An exciton on an ionized donor in a cavity of radius 6: a lower bound from the local energy, built term by term

Particles 1 and 2 move with masses 1 and 5 and charges −1 and 1, around a fixed particle 3 of charge 1. The distances of 1 and 2 from 3 are a and b, and from each other u. Throughout, ∇² stands for Σ∇ᵢ²/mᵢ and ∇f·∇g for Σ∇ᵢf·∇ᵢg/mᵢ, summed over the moving particles. A hard wall confines them to a ≤ 6 and b ≤ 6. E is the ground-state energy. In units with ħ = 1, in which the Coulomb energy of unit charges at unit distance is 1,
  H = −∇²/2 + V, with V = −1/a + 1/b − 1/u.
A large variational calculation gives E ≈ −0.50921 (computed). The task is to prove a lower bound without a basis set.

The configurations are |a − b| ≤ u ≤ a + b, with a ≤ 6 and b ≤ 6. The cosines of the triangle's angles at 1, 2 and 3 are c₁ = (a² + u² − b²)/(2au), c₂ = (b² + u² − a²)/(2bu) and c = (a² + b² − u²)/(2ab). The lowest state is unique and has no nodes, so it is a function of a, b and u. With Δ = ∇²,
  |∇a|² = 1, |∇b|² = 1/5, |∇u|² = 6/5, ∇a·∇b = 0, ∇a·∇u = c₁, ∇b·∇u = c₂/5, Δa = 2/a, Δb = 2/(5b), Δu = 12/(5u).

The local energy of φ = exp(−S) is
  W = Hφ/φ = V + ΔS/2 − |∇S|²/2.
For any state ψ of this form, integration by parts gives ⟨ψ|H − W|ψ⟩ = ∫|∇ψ − ψ∇φ/φ|²/2 ≥ 0, so E ≥ inf W (Barta's inequality). Here S must be finite inside the region. It may have cusps, but no kink across a surface, which would add a delta function to W. W is concave in the coefficients of S, so optimizing them is a convex problem with one constraint for each configuration, and only a few constraints are active. Adding a multiple of f to S changes W at the rate Δf/2 − ∇S·∇f. It can raise the best bound by at most its coefficient times the sum of these rates, weighted by the active constraints' Lagrange multipliers. Limits are for ε → 0⁺. Where W diverges, the constraint is that its leading coefficient is not negative, and the rates are those of that coefficient. The rates use the printed coefficients. Multipliers and optimized values are only computed. The multipliers add up to 1, apart from those where W diverges, and negligible ones are left out. “Proved” means that W ≥ the bound, with its denominators cleared, was verified rigorously for all configurations by Bernstein subdivision. Proved bounds are rounded down, and the gaps and their percentages come from the bounds and E as printed.

Start with S = αa + βb + γu + δ ln(36 − a²) + η ln(36 − b²), for which
  W = (α − 1)/a + (β + 5)/(5b) + (6γ − 5)/(5u) − 3γ²/5 − 3δ/(36 − a²) − 2δa²/(36 − a²)² − 3η/(5(36 − b²)) − 2ηb²/(5(36 − b²)²) − (α − 2δa/(36 − a²))²/2 − (β − 2ηb/(36 − b²))²/10 − γc₁(α − 2δa/(36 − a²)) − γc₂(β − 2ηb/(36 − b²))/5.
With η = −0.8, δ = 0, γ = 0.84, β = −0.5 and α = 1, E ≥ −1.54 is proved, which leaves a gap of 1.0 to the computed E.
At the optimum, the active constraints are:
  (1) a = 4, b = 5, u = 9 (in line on opposite sides of 3): multiplier 0.58
  (2) a = 5, b = 4, u = 1 (in line on the same side of 3): multiplier 0.42
  (3) a = ε, b = 1 + ε, u = 1 (particle 1 at 3, in line on the same side of 3): εW → α − 1, multiplier 1.6
  (4) a = 1, b = 1, u = ε (particles 1 and 2 together): εW → 6γ/5 − 1, multiplier 1.2
  (5) a = 6 − ε, b = 6 − 2ε, u = ε (particles 1 and 2 together, both at the wall): ε²W → −δ²/2 − η²/40 − δ/2 − η/40, multiplier 1.1
  (6) a = 6 − ε, b = 1 − ε, u = 5 (particle 1 at the wall, in line on the same side of 3): ε²W → −δ²/2 − δ/2, multiplier 0.28
Constraint (1) lies on b = a + ℓ, u = 2a + ℓ for some ℓ, where
  W = (α − 1)/a + (6γ − 5)/(5(2a + ℓ)) − 3δ/(36 − a²) − 2δa²/(36 − a²)² − 3η/(5(6 + a + ℓ)(6 − a − ℓ)) − 2η(a + ℓ)²/(5(6 + a + ℓ)²(6 − a − ℓ)²) + (β + 5)/(5(a + ℓ)) − (α + γ − 2δa/(36 − a²))²/2 − (β + γ − 2η(a + ℓ)/((6 + a + ℓ)(6 − a − ℓ)))²/10.

Each new term comes from a scan of simple ones, with constants sized from the variational wave function. Every candidate in turn is added, with all the coefficients roughly optimized, and one is picked by how much of the gap it closes, with a penalty for a long Δf. The other candidates shown are sampled afterwards, favouring those that gain, but leaving out any that beat it or nearly tie. Pairs of the candidates shown are tried too, though some may be skipped. A pair is kept only if it looks clearly better than those tried that include the term picked and have no tiny coefficient. The search also tries dropping a term that it added earlier, or changing any constant in it. These tries are reported only when they are adopted.

Round 1. About 180 candidates are tried for a term ζf, including these:
  f = b²u², Δf = 36b²/5 + 6u²/5 + 8buc₂/5.
  f = ab/(2 + a + b)², Δf = 2a/(5b(2 + a + b)²) + 2b/(a(2 + a + b)²) − 8a/(5(2 + a + b)³) − 8b/(2 + a + b)³ + 36ab/(5(2 + a + b)⁴).
  f = (b − u)/(20 + b + u), Δf = 2/(5b(20 + b + u)) − 12/(5u(20 + b + u)) − 2(b − u)/(5b(20 + b + u)²) − 12(b − u)/(5u(20 + b + u)²) + 2/(20 + b + u)² + 2(7 + 2c₂)(b − u)/(5(20 + b + u)³).
  f = 1/(10 + a + b), Δf = −2/(a(10 + a + b)²) − 2/(5b(10 + a + b)²) + 12/(5(10 + a + b)³).
  f = ln(30 + a² + u²), Δf = 66/(5(30 + a² + u²)) − 4a²/(30 + a² + u²)² − 24u²/(5(30 + a² + u²)²) − 8auc₁/(30 + a² + u²)².
  f = (b − u)²/(5 + a)², Δf = 4(b − u)/(5b(5 + a)²) − 24(b − u)/(5u(5 + a)²) + 2(7 − 2c₂)/(5(5 + a)²) − 4(b − u)²/(a(5 + a)³) + 8c₁(b − u)/(5 + a)³ + 6(b − u)²/(5 + a)⁴.
With all the coefficients optimized again:
  f | rates at (1), (2), (3), (4), (5), (6) | weighted sum | best ζ | bound
  b²u² | −920, −8.8, 0, 0, 0, 0 | −540 | −0.0011 | −1.41
  ab/(2 + a + b)² | −0.022, −0.0047, 0.11, 0, 0, 0 | 0.16 | no gain (meaning under about 1% of what is left to gain)
  (b − u)/(20 + b + u) | 0.045, 0.049, 0, −0.060, 0, 0 | −0.025 | −18 | −1.42
  1/(10 + a + b) | 0.0051, 0.0040, −0.0083, 0, 0, 0 | −0.0086 | no gain
  ln(30 + a² + u²) | −0.38, −0.31, 0, 0, 0, 0 | −0.35 | −5.9 | −0.77
  (b − u)²/(5 + a)² | −0.11, 0.13, 0, −0.067, 0, 0 | −0.090 | no gain
Keep ln(30 + a² + u²), so that S = αa + βb + γu + δ ln(36 − a²) + η ln(36 − b²) + ζ ln(30 + a² + u²).
With ζ = −6, η = −0.5, δ = −0.3, γ = 1.02, β = 0.5 and α = 1.24, E ≥ −0.78 is proved, which leaves a gap of 0.27.
At the optimum, the active constraints are:
  (1) a = 0.49, b = 1.47, u = 1.96 (in line on opposite sides of 3): multiplier 0.511
  (2) a = 2.09, b = 1.61, u = 0.48 (in line on the same side of 3): multiplier 0.33
  (3) a = 1, b = 5, u = 4 (in line on the same side of 3): multiplier 0.15
  (4) a = 0.6, b = 1.6, u = 1.9 (111° apart as seen from 3): multiplier 0.009

Round 2. About 180 candidates are tried for a term κf, including these:
  f = (u − a)²/(10 + a + u).
  f = au/(2 + a + u), Δf = 12a/(5u(2 + a + u)) + 2u/(a(2 + a + u)) + 2c₁/(2 + a + u) − 2a(12 + 5c₁)/(5(2 + a + u)²) − 2u(2 + c₁)/(2 + a + u)² + 2au(11 + 10c₁)/(5(2 + a + u)³).
  f = (u − a)²/(10 + b)², Δf = −4(u − a)/(a(10 + b)²) + 24(u − a)/(5u(10 + b)²) + 2(11 − 10c₁)/(5(10 + b)²) − 4(u − a)²/(5b(10 + b)³) − 8c₂(u − a)/(5(10 + b)³) + 6(u − a)²/(5(10 + b)⁴).
  f = au/(5 + a + u), Δf = 12a/(5u(5 + a + u)) + 2u/(a(5 + a + u)) + 2c₁/(5 + a + u) − 2a(12 + 5c₁)/(5(5 + a + u)²) − 2u(2 + c₁)/(5 + a + u)² + 2au(11 + 10c₁)/(5(5 + a + u)³).
With all the coefficients optimized again:
  f | rates at (1), (2), (3), (4) | weighted sum | best κ | bound
  (u − a)²/(10 + a + u) | −0.36, −0.48, 0.68, −0.12 | −0.24 | −0.50 | −0.682
  au/(2 + a + u) | 0.21, 0.37, −0.078, 0.085 | 0.22 | 0.40 | −0.709
  (u − a)²/(10 + b)² | −0.035, −0.047, 0.049, −0.012 | −0.026 | −5.7 | −0.674
  au/(5 + a + u) | 0.16, 0.27, −0.036, 0.082 | 0.17 | 0.58 | −0.702
Keep (u − a)²/(10 + b)², so that S = αa + βb + γu + δ ln(36 − a²) + η ln(36 − b²) + ζ ln(30 + a² + u²) + κ(u − a)²/(10 + b)².
With κ = −6, ζ = −3, η = −0.8, δ = −0.04, γ = 0.84, β = −0.01 and α = 1, E ≥ −0.68 is proved, which leaves a gap of 0.17.
At the optimum, the active constraints are:
  (1) a = 0.82, b = 1.96, u = 2.17 (93° apart as seen from 3): multiplier 0.93
  (2) a = 5.33, b = 5.38, u = 10.71 (in line on opposite sides of 3): multiplier 0.05
  (3) a = 2.1, b = 1.6, u = 0.5 (in line on the same side of 3): multiplier 0.02
  (4) a = ε, b = ε, u = ε² (both at 3, in the same direction from 3): ε²W → 6γ/5 − 1, multiplier 0.29

Round 3. About 180 candidates are tried for a term νf, including these:
  f = abu/(10 + a + b + u)³.
  f = 1/(5 + a + u), Δf = −2/(a(5 + a + u)²) − 12/(5u(5 + a + u)²) + 2(11 + 10c₁)/(5(5 + a + u)³).
  f = ln(2 + a + b + u), Δf = 2/(a(2 + a + b + u)) + 2/(5b(2 + a + b + u)) + 12/(5u(2 + a + b + u)) − 2(6 + 5c₁ + c₂)/(5(2 + a + b + u)²).
  f = au, Δf = 12a/(5u) + 2u/a + 2c₁.
With all the coefficients optimized again:
  f | rates at (1), (2), (3), (4) | weighted sum | best ν | bound
  abu/(10 + a + b + u)³ | −0.00017, −0.0014, 0.00068, 0 | −0.00021 | −150 | −0.648
  1/(5 + a + u) | 0.0096, 0.0065, 0.011, −0.048 | −0.0044 | −21 | −0.609
  ln(2 + a + b + u) | −0.069, −0.13, −0.018, 0.6 | 0.10 | 2.1 | −0.589
  au | 0.36, −19, 2.3, 0 | −0.57 | −0.013 | −0.667
Keep ln(2 + a + b + u), so that S = αa + βb + γu + δ ln(36 − a²) + η ln(36 − b²) + ζ ln(30 + a² + u²) + κ(u − a)²/(10 + b)² + ν ln(2 + a + b + u).
With ν = 2, κ = −15, ζ = 1.8, η = −0.9, δ = −0.1, γ = 0.102, β = −0.31 and α = 0.3, E ≥ −0.592 is proved, which leaves a gap of 0.083.
At the optimum, the active constraints are:
  (1) a = 0.7, b = 2.17, u = 2.22 (85° apart as seen from 3): multiplier 0.497
  (2) a = 1.6, b = 3.1, u = 3.5 (90° apart as seen from 3): multiplier 0.28
  (3) a = 4.1, b = 3, u = 2.4 (35° apart as seen from 3): multiplier 0.13
  (4) a = 0.52, b = 4.86, u = 4.34 (in line on the same side of 3): multiplier 0.06
  (5) a = 1.56, b = 1.4, u = 0.16 (in line on the same side of 3): multiplier 0.03
  (6) a = 5.14, b = 5.83, u = 0.69 (in line on the same side of 3): multiplier 0.003

Round 4. About 170 candidates are tried for a term τf, including these:
  f = a²/(2 + a), Δf = 6/(2 + a) − 6a/(2 + a)² + 2a²/(2 + a)³.
  f = (u − a)²/(5 + a + u)³.
  f = ln(1 + b), Δf = 2/(5b(1 + b)) − 1/(5(1 + b)²).
  f = a²/(2 + b + u)², Δf = 6/(2 + b + u)² − 4a²/(5b(2 + b + u)³) − 24a²/(5u(2 + b + u)³) − 8ac₁/(2 + b + u)³ + 6a²(7 + 2c₂)/(5(2 + b + u)⁴).
  f = b²/(a + u), Δf = 6/(5(a + u)) − 2b²/(a(a + u)²) − 12b²/(5u(a + u)²) − 4bc₂/(5(a + u)²) + 2b²(11 + 10c₁)/(5(a + u)³).
  f = (b − u)³/(0.5 + a)², Δf = 6(b − u)²/(5b(0.5 + a)²) − 36(b − u)²/(5u(0.5 + a)²) + 6(7 − 2c₂)(b − u)/(5(0.5 + a)²) − 4(b − u)³/(a(0.5 + a)³) + 12c₁(b − u)²/(0.5 + a)³ + 6(b − u)³/(0.5 + a)⁴.
The rates are left out, because not all their weighted sums are reliable.
With all the coefficients optimized again:
  f | best τ | bound
  a²/(2 + a) | 0.072 | −0.585
  (u − a)²/(5 + a + u)³ | −6.8 | −0.585
  ln(1 + b) | −1.7 | −0.583
  a²/(2 + b + u)² | −0.19 | −0.587
  b²/(a + u) | 0.026 | −0.586
  (b − u)³/(0.5 + a)² | −0.010 | −0.587
Keep ln(1 + b), so that S = αa + βb + γu + δ ln(36 − a²) + η ln(36 − b²) + ζ ln(30 + a² + u²) + κ(u − a)²/(10 + b)² + ν ln(2 + a + b + u) + τ ln(1 + b).
With τ = −2, ν = 1.8, κ = −14, ζ = 1.4, η = −0.8, δ = −0.18, γ = 0.187, β = 0.3 and α = 0.35, E ≥ −0.586 is proved, which leaves a gap of 0.077.
At the optimum, the active constraints are:
  (1) a = 1.51, b = 3.46, u = 3.8 (91° apart as seen from 3): multiplier 0.449
  (2) a = 0.57, b = 1.94, u = 2.04 (92° apart as seen from 3): multiplier 0.3
  (3) a = 0.56, b = 5.15, u = 4.59 (in line on the same side of 3): multiplier 0.11
  (4) a = 4.4, b = 3.2, u = 2.4 (32° apart as seen from 3): multiplier 0.08
  (5) a = 1.55, b = 1.27, u = 0.28 (in line on the same side of 3): multiplier 0.06
  (6) a = 5, b = 5.8, u = 0.8 (in line on the same side of 3): multiplier 0.001

Round 5. About 170 candidates are tried for a term ξf, including these:
  f = ln(2 + a + u), Δf = 2/(a(2 + a + u)) + 12/(5u(2 + a + u)) − (11 + 10c₁)/(5(2 + a + u)²).
  f = (u − a)/(2 + a + u), Δf = −2/(a(2 + a + u)) + 12/(5u(2 + a + u)) − 2(u − a)/(a(2 + a + u)²) − 12(u − a)/(5u(2 + a + u)²) − 2/(5(2 + a + u)²) + 2(11 + 10c₁)(u − a)/(5(2 + a + u)³).
  f = a²/(10 + a + b + u), Δf = 6/(10 + a + b + u) − 2a²/(5b(10 + a + b + u)²) − 12a²/(5u(10 + a + b + u)²) − 2a(3 + 2c₁)/(10 + a + b + u)² + 4a²(6 + 5c₁ + c₂)/(5(10 + a + b + u)³).
  f = ln(3 + a²), Δf = 6/(3 + a²) − 4a²/(3 + a²)².
  f = u²/(10 + a + b)², Δf = 36/(5(10 + a + b)²) − 4u²/(a(10 + a + b)³) − 4u²/(5b(10 + a + b)³) − 8u(5c₁ + c₂)/(5(10 + a + b)³) + 36u²/(5(10 + a + b)⁴).
  f = (b − u)³/(0.5 + a)².
With all the coefficients optimized again:
  f | rates at (1), (2), (3), (4), (5), (6) | weighted sum | best ξ | bound
  ln(2 + a + u) | −0.14, 0.055, 0.25, −0.20, 0.35, 0.087 | −0.014 | −1.7 | −0.568
  (u − a)/(2 + a + u) | 0.048, −0.18, −0.13, −0.050, 0.96, −0.023 | 0.0068 | no gain
  a²/(10 + a + b + u) | −0.0179, 0.115, 0.0952, −0.264, −0.170, 0.343 | 0.0060 | no gain
  ln(3 + a²) | −0.21, 0.48, 0.53, −0.36, −0.42, 0.19 | 0.054 | 0.033 | −0.582
  u²/(10 + a + b)² | −0.0066, −0.000080, 0.038, −0.0075, 0.016, 0.0035 | 0.0016 | 7.3 | −0.576
  (b − u)³/(0.5 + a)² | −0.20, −0.25, −0.89, 0.25, 0.67, −3.5 | −0.21 | −0.0077 | −0.582
Keep ln(2 + a + u), so that S = αa + βb + γu + δ ln(36 − a²) + η ln(36 − b²) + ζ ln(30 + a² + u²) + κ(u − a)²/(10 + b)² + ν ln(2 + a + b + u) + τ ln(1 + b) + ξ ln(2 + a + u).
With ξ = −1.7, τ = −2.5, ν = 3, κ = −10.5, ζ = −0.2, η = −0.7, δ = −0.05, γ = 0.483, β = 0.28 and α = 0.664, E ≥ −0.57 is proved, which leaves a gap of 0.061.
At the optimum, the active constraints are:
  (1) a = 0.94, b = 2.57, u = 2.79 (94° apart as seen from 3): multiplier 0.432
  (2) a = 2.3, b = 4.4, u = 5.4 (103° apart as seen from 3): multiplier 0.24
  (3) a = 0.43, b = 3.13, u = 2.7 (in line on the same side of 3): multiplier 0.14
  (4) a = 1.96, b = 1.49, u = 0.47 (in line on the same side of 3): multiplier 0.1
  (5) a = 0.58, b = 4.45, u = 3.87 (in line on the same side of 3): multiplier 0.05
  (6) a = 4.9, b = 3, u = 2.6 (27° apart as seen from 3): multiplier 0.03
  (7) a = 4.97, b = 5.71, u = 0.74 (in line on the same side of 3): multiplier 0.006
  (8) a = 5, b = 5, u = 8 (106° apart as seen from 3): multiplier 0.002
  (9) a = 1.4, b = 1.4, u = ε (particles 1 and 2 together): εW → 6γ/5 − 28κ/1083 + ν/4 + 6ξ/17 − 1, multiplier 0.015

Round 6. The term ln(30 + a² + u²) now adds little, as the others alone can reach −0.568.
Drop it, so that S = αa + βb + γu + δ ln(36 − a²) + η ln(36 − b²) + κ(u − a)²/(10 + b)² + ν ln(2 + a + b + u) + τ ln(1 + b) + ξ ln(2 + a + u).
With ξ = −1.6, τ = −2.5, ν = 3, κ = −10.7, η = −0.7, δ = −0.07, γ = 0.45, β = 0.3 and α = 0.623, E ≥ −0.57 is proved, which leaves a gap of 0.061.
At the optimum, the active constraints are:
  (1) a = 0.89, b = 2.51, u = 2.73 (95° apart as seen from 3): multiplier 0.363
  (2) a = 2.06, b = 4.14, u = 5.01 (103° apart as seen from 3): multiplier 0.29
  (3) a = 0.43, b = 3.17, u = 2.74 (in line on the same side of 3): multiplier 0.14
  (4) a = 1.9, b = 1.47, u = 0.43 (in line on the same side of 3): multiplier 0.1
  (5) a = 0.57, b = 4.47, u = 3.9 (in line on the same side of 3): multiplier 0.06
  (6) a = 4.9, b = 3.1, u = 2.5 (26° apart as seen from 3): multiplier 0.04
  (7) a = 4.97, b = 5.71, u = 0.74 (in line on the same side of 3): multiplier 0.007

Round 7. About 160 candidates are tried for a term ζf, including these:
  f = a²/(2 + b + u), Δf = 6/(2 + b + u) − 2a²/(5b(2 + b + u)²) − 12a²/(5u(2 + b + u)²) − 4ac₁/(2 + b + u)² + 2a²(7 + 2c₂)/(5(2 + b + u)³).
  f = (u − a)²/(3 + b)², Δf = −4(u − a)/(a(3 + b)²) + 24(u − a)/(5u(3 + b)²) + 2(11 − 10c₁)/(5(3 + b)²) − 4(u − a)²/(5b(3 + b)³) − 8c₂(u − a)/(5(3 + b)³) + 6(u − a)²/(5(3 + b)⁴).
  f = (u − a)²/(1 + b)², Δf = −4(u − a)/(a(1 + b)²) + 24(u − a)/(5u(1 + b)²) + 2(11 − 10c₁)/(5(1 + b)²) − 4(u − a)²/(5b(1 + b)³) − 8c₂(u − a)/(5(1 + b)³) + 6(u − a)²/(5(1 + b)⁴).
  f = u², Δf = 36/5.
  f = bu, Δf = 12b/(5u) + 2u/(5b) + 2c₂/5.
With all the coefficients optimized again:
  f | best ζ | bound
  a²/(2 + b + u) | −0.064 | −0.566
  (u − a)²/(3 + b)² | −1.2 | −0.558
  (u − a)²/(1 + b)² | −0.32 | −0.557
  u² | no gain
  bu | no gain
Keep (u − a)²/(1 + b)², so that S = αa + βb + γu + δ ln(36 − a²) + η ln(36 − b²) + κ(u − a)²/(10 + b)² + ν ln(2 + a + b + u) + τ ln(1 + b) + ξ ln(2 + a + u) + ζ(u − a)²/(1 + b)².
With ζ = −0.3, ξ = −1.5, τ = −3, ν = 2.9, κ = −7, η = −0.7, δ = −0.09, γ = 0.42, β = 0.43 and α = 0.63, E ≥ −0.559 is proved, which leaves a gap of 0.050.

In all, S = 0.63a + 0.43b + 0.42u − 0.09 ln(36 − a²) − 0.7 ln(36 − b²) − 7(u − a)²/(10 + b)² + 2.9 ln(2 + a + b + u) − 3 ln(1 + b) − 1.5 ln(2 + a + u) − 0.3(u − a)²/(1 + b)²
gives E ≥ −0.559. The gap is 4.8% of the first one. Optimized, all the terms give −0.557, and leaving out one that was added earlier would give:
  without (u − a)²/(10 + b)²: −0.72
  without ln(2 + a + b + u): −0.598
  without ln(1 + b): −0.579
  without ln(2 + a + u): −0.578